The Neumann gap of a polyomino of 16 squares

A · · B C
D E F G ·
H I J · ·
K L M · ·
N O P · ·

With ∂ψ/∂n = 0 on the boundary of these 16 unit squares, the continuum −∇² has λ₁ = 0. Bound λ₂. Refine the bounds with high-order elements.

Bounds are rounded outwards (lower ones down, upper ones up). Widths come from the printed bounds.

Let m be the mean of ψ on a square. Over adjacent pairs, Σ(m − m′)² ≤ ∫|∇ψ|², and the variance within the squares is at most ∫|∇ψ|²/π². Adding the variances between and within them gives 1/λ₂ ≤ 1/a + 1/π², where a is the gap of the squares' graph Laplacian.

Dropping DH, FJ, KL, LM, NO and OP leaves a tree. Join every pair of squares by its path. By Cauchy–Schwarz, 16/a is at most the largest total length of the paths through one link.

link | smaller side | sizes | each side's summed distances to it | total length
EI | ABCDEFG | 7, 9 | 13, 15 | 7×9 + 9×13 + 7×15 = 285
EF | BCFG | 4, 12 | 6, 27 | 4×12 + 12×6 + 4×27 = 228
FG | BCG | 3, 13 | 3, 39 | 3×13 + 13×3 + 3×39 = 195
HI | HKN | 3, 13 | 3, 29 | 3×13 + 13×3 + 3×29 = 165
IJ | JMP | 3, 13 | 3, 29 | 3×13 + 13×3 + 3×29 = 165
BG | BC | 2, 14 | 1, 52 | 2×14 + 14×1 + 2×52 = 146
HK | KN | 2, 14 | 1, 42 | 2×14 + 14×1 + 2×42 = 126
JM | MP | 2, 14 | 1, 42 | 2×14 + 14×1 + 2×42 = 126
DE | AD | 2, 14 | 1, 34 | 2×14 + 14×1 + 2×34 = 110
IL | LO | 2, 14 | 1, 32 | 2×14 + 14×1 + 2×32 = 106
BC | C | 1, 15 | 0, 66 | 15 + 66 = 81
KN | N | 1, 15 | 0, 56 | 15 + 56 = 71
MP | P | 1, 15 | 0, 56 | 15 + 56 = 71
AD | A | 1, 15 | 0, 48 | 15 + 48 = 63
LO | O | 1, 15 | 0, 46 | 15 + 46 = 61

So a ≥ 16/285 and λ₂ ≥ 0.0558. The full Laplacian has the diagonal (1, 2, 1, 3, 3, 3, 2, 3, 4, 3, 3, 4, 3, 2, 3, 2). With 0.167 taken off it, the pivots are 0.833, 1.83, 0.287, 1.63, 2.22, 2.38, −0.168, 2.10, 2.83, 3.31, 2.24, 2.82, 2.12, 1.26, 1.22, 0.016. Only G's is negative, so a > 0.167 and λ₂ ≥ 0.164. From above, try a bilinear ψ with these corner values:

 −4  −4   ·  21  22  24
 −4  −3   3  14  20  24
 −5  −4   1   7  15   ·
 −7  −6  −4  −3   ·   ·
 −9  −8  −8  −7   ·   ·
−10  −9  −9  −9   ·   ·

Summed from A to P, ∫|∇ψ|² = (4 + 220 + 64 + 12 + 196 + 580 + 514 + 30 + 156 + 436 + 30 + 64 + 102 + 12 + 6 + 16)/6 = 407, ∫ψ² = (508 + 13444 + 18256 + 582 + 118 + 1690 + 7312 + 1104 + 456 + 214 + 2040 + 1552 + 1140 + 2922 + 2604 + 2458)/36 = 4700/3 and ∫ψ = −1/4. Without its mean, ψ gives λ₂ ≤ 0.260. On triangles of diameter h, Crouzeix–Raviart elements with Liu's correction, and conforming linear ones, give these lower and upper bounds:

h | edges | lower | upper | width/upper | time
1 | 107 | 0.196 | 0.261 | 25% | 6 ms
1/2 | 406 | 0.212 | 0.238 | 11% | 10 ms
1/4 | 1580 | 0.2192 | 0.2291 | 4.3% | 30 ms
1/8 | 6232 | 0.2220 | 0.2260 | 1.8% | 0.2 s (also bounding λ₃ to λ₆)

The finest mesh also proves λ₃ ≥ ρ = 0.484. For a normalized trial state u of energy Λ < ρ and a field σ with div σ = −Λu and σ·n = 0 on the walls, let η² = ∫|σ − ∇u|². Lehmann–Goerisch gives 1/λ₂ ≤ 1/Λ + ρη²/(Λ²(ρ − Λ)).

degree | triangles | η² | lower | upper Λ | width/upper | time
2 | 64 | 0.00733 | 0.215 | 0.2291 | 6.2% | 10 ms
3 | 160, graded | 9.6×10⁻⁵ | 0.22382 | 0.224007 | 0.083% | 20 ms
4 | 256, graded | 2.6×10⁻⁶ | 0.2239341 | 0.2239390 | 0.0022% | 40 ms